Bounds on the charge dispersion of a superconducting island with Josephson energy −6 cos φ − 4 cos 3φ − 0.6 cos 4φ + 4 cos 6φ

A superconducting island has H = 4(n − g)² + V in units of its charging energy e²/2C, with V = −6 cos φ − 4 cos 3φ − 0.6 cos 4φ + 4 cos 6φ. The phase φ has period 2π, and n = −i d/dφ counts Cooper pairs, with no cut-off. The offset charge is g. Bound the charge dispersion, Δ, which is the ground energy at g = ½ minus that at g = 0.

Bounds, including derived ones, are rounded outwards (lower ones down, upper ones up). The relative width of Δ's interval comes from the printed numbers.

Gauging g away makes ψ periodic at g = 0 and antiperiodic at g = ½. Let E₀ be the lowest periodic level, and E₊ and E₋ the lowest even and odd antiperiodic ones, so that Δ = min(E₊, E₋) − E₀. In z = cos φ, V = 128z⁶ − 196.8z⁴ − 16z³ + 76.8z² + 6z − 4.6. Each of these states has the sign of a known function G, so μₜ = ∫zᵗ Gψ dφ are moments of a positive measure (Handy and Bessis). Write (H − E)Gh = GR, with primes for d/dz. Then ∫GRψ = 0 for h = zᵗ is their recursion, and their Hankel minors are nonnegative.
For E₀, with G = 1 and μ₀ = 1:
  R = (4z² − 4)h″ + 4zh′ + (128z⁶ − 196.8z⁴ − 16z³ + 76.8z² + 6z − 4.6 − E)h
  128μₜ₊₆ − 196.8μₜ₊₄ − 16μₜ₊₃ + 76.8μₜ₊₂ + 6μₜ₊₁ + [0.2(20t² − 23) − E]μₜ − 4t(t − 1)μₜ₋₂ = 0
  μ₆ = (23 + 5E − 30μ₁ − 384μ₂ + 80μ₃ + 984μ₄)/640
  μ₇ = (3μ₁ + 5Eμ₁ − 30μ₂ − 384μ₃ + 80μ₄ + 984μ₅)/640
  μ₈ = (6029 + 615E − 3690μ₁ − 51792μ₂ + 400Eμ₂ + 7440μ₃ + 90312μ₄ + 6400μ₅)/51200
  μ₄μ₆ − μ₅² = (23μ₄ + 5Eμ₄ − 30μ₁μ₄ − 384μ₂μ₄ + 80μ₃μ₄ + 984μ₄² − 640μ₅²)/640 ≥ 0
For E₊, with G = cos(φ/2) and μ₀ = 1:
  R = (4z² − 4)h″ + (8z − 4)h′ + (128z⁶ − 196.8z⁴ − 16z³ + 76.8z² + 6z − 3.6 − E)h
  128μₜ₊₆ − 196.8μₜ₊₄ − 16μₜ₊₃ + 76.8μₜ₊₂ + 6μₜ₊₁ + [0.4(10t² + 10t − 9) − E]μₜ − 4tμₜ₋₁ − 4t(t − 1)μₜ₋₂ = 0
  μ₆ = (18 + 5E − 30μ₁ − 384μ₂ + 80μ₃ + 984μ₄)/640
  μ₇ = (20 − 22μ₁ + 5Eμ₁ − 30μ₂ − 384μ₃ + 80μ₄ + 984μ₅)/640
  μ₈ = (5414 + 615E − 490μ₁ − 55392μ₂ + 400Eμ₂ + 7440μ₃ + 90312μ₄ + 6400μ₅)/51200
  μ₄μ₆ − μ₅² = (18μ₄ + 5Eμ₄ − 30μ₁μ₄ − 384μ₂μ₄ + 80μ₃μ₄ + 984μ₄² − 640μ₅²)/640 ≥ 0
For E₋, with G = sin(φ/2) and μ₀ = 1:
  R = (4z² − 4)h″ + (8z + 4)h′ + (128z⁶ − 196.8z⁴ − 16z³ + 76.8z² + 6z − 3.6 − E)h
  128μₜ₊₆ − 196.8μₜ₊₄ − 16μₜ₊₃ + 76.8μₜ₊₂ + 6μₜ₊₁ + [0.4(10t² + 10t − 9) − E]μₜ + 4tμₜ₋₁ − 4t(t − 1)μₜ₋₂ = 0
  μ₆ = (18 + 5E − 30μ₁ − 384μ₂ + 80μ₃ + 984μ₄)/640
  μ₇ = (−20 − 22μ₁ + 5Eμ₁ − 30μ₂ − 384μ₃ + 80μ₄ + 984μ₅)/640
  μ₈ = (5414 + 615E − 6890μ₁ − 55392μ₂ + 400Eμ₂ + 7440μ₃ + 90312μ₄ + 6400μ₅)/51200
  μ₄μ₆ − μ₅² = (18μ₄ + 5Eμ₄ − 30μ₁μ₄ − 384μ₂μ₄ + 80μ₃μ₄ + 984μ₄² − 640μ₅²)/640 ≥ 0

An h with R > 0 contradicts this, and so excludes E. For G = 1 and E = −3.1,
  h = z⁸ + 2z⁷ − 3z⁵ − 2.5z⁴ − 0.2z³ − 1.9z − 1.9
  h′ = 8z⁷ + 14z⁶ − 15z⁴ − 10z³ − 0.6z² − 1.9
  h″ = 56z⁶ + 84z⁵ − 60z³ − 30z² − 1.2z
  R = 128z¹⁴ + 256z¹³ − 196.8z¹² − 793.6z¹¹ − 275.2z¹⁰ + 724.4z⁹ + 806.5z⁸ − 5.24z⁷ − 674z⁶ − 287.94z⁵ + 246.87z⁴ + 117.58z³ − 37.32z² − 11.35z + 2.85
R is positive for −1 < z < 1, with minimum 0.040 at z ≈ 0.262. Here h < 0, so the local energy E + R/h is below E, and E₀ < −3.1.
For G = cos(φ/2) and E = −4.3,
  h = −z⁶ + 1.7z⁴ − 0.2z + 0.93
  h′ = −6z⁵ + 6.8z³ − 0.2
  h″ = −30z⁴ + 20.4z²
  R = −128z¹² + 414.4z¹⁰ + 16z⁹ − 411.36z⁸ − 58.8z⁷ + 80.9z⁶ + 73.56z⁵ + 77.366z⁴ − 57.44z³ − 11.376z² + 3.84z + 1.451
R is positive for −1 < z < 1, with minimum 0.055 at z ≈ 0.950. As h > 0 too, the local energy E + R/h exceeds E, and E₊ > −4.3 (Barta).
The table has the best bounds found as more moments are used, each with an exactly checked h. Diagonalization guides the search for E.

moments up to | E₀ | E₊ | E₋ | Δ | seconds
z⁶ | [−10.0, 13.5] | [−9.0, 14.5] | [−9.0, 14.5] | ≤ 24.5 | 0.1
z⁸ | [−7.5, 5.1] | [−7.4, 1.5] | [−2.3, 7.1] | ≤ 9 | 0.1
z¹⁰ | [−6.9, 0.1] | [−6.8, −0.008] | [−1.0, 6.7] | ≤ 6.90 | 0.1
z¹² | [−4.5, −1.6] | [−4.1, −2.5] | [2.0, 3.8] | ≤ 2 | 0.2
z¹⁶ | [−3.428, −3.343] | [−3.390, −3.307] | [2.66, 2.77] | ≤ 0.121 | 0.3
z²⁰ | [−3.3868, −3.3842] | [−3.34941, −3.3483] | [2.7135, 2.71458] | [0.03479, 0.03850] | 0.4
z²⁴ | [−3.385530, −3.385461] | [−3.348927, −3.348896] | [2.714116, 2.714156] | [0.036534, 0.036634] | 0.7
z²⁸ | [−3.38549591, −3.38549552] | [−3.34891103, −3.34891064] | [2.71413488, 2.71413551] | [0.03658449, 0.03658527] | 0.9

The last interval for Δ has a width of 2.1×10⁻⁵ times its midpoint. At g = ½ the ground state is even about φ = 0 in this gauge, and the first excitation energy lies in [6.06304552, 6.06304654].

The same method gives Δ as the capacitance is scaled, with V and the unit of energy kept.

factor | Δ
0.5 | [0.38071, 0.38109]
1 | [0.03658449, 0.03658527]
2 | [0.001005411, 0.001005494]
3 | [0.00005796162, 0.00005796182]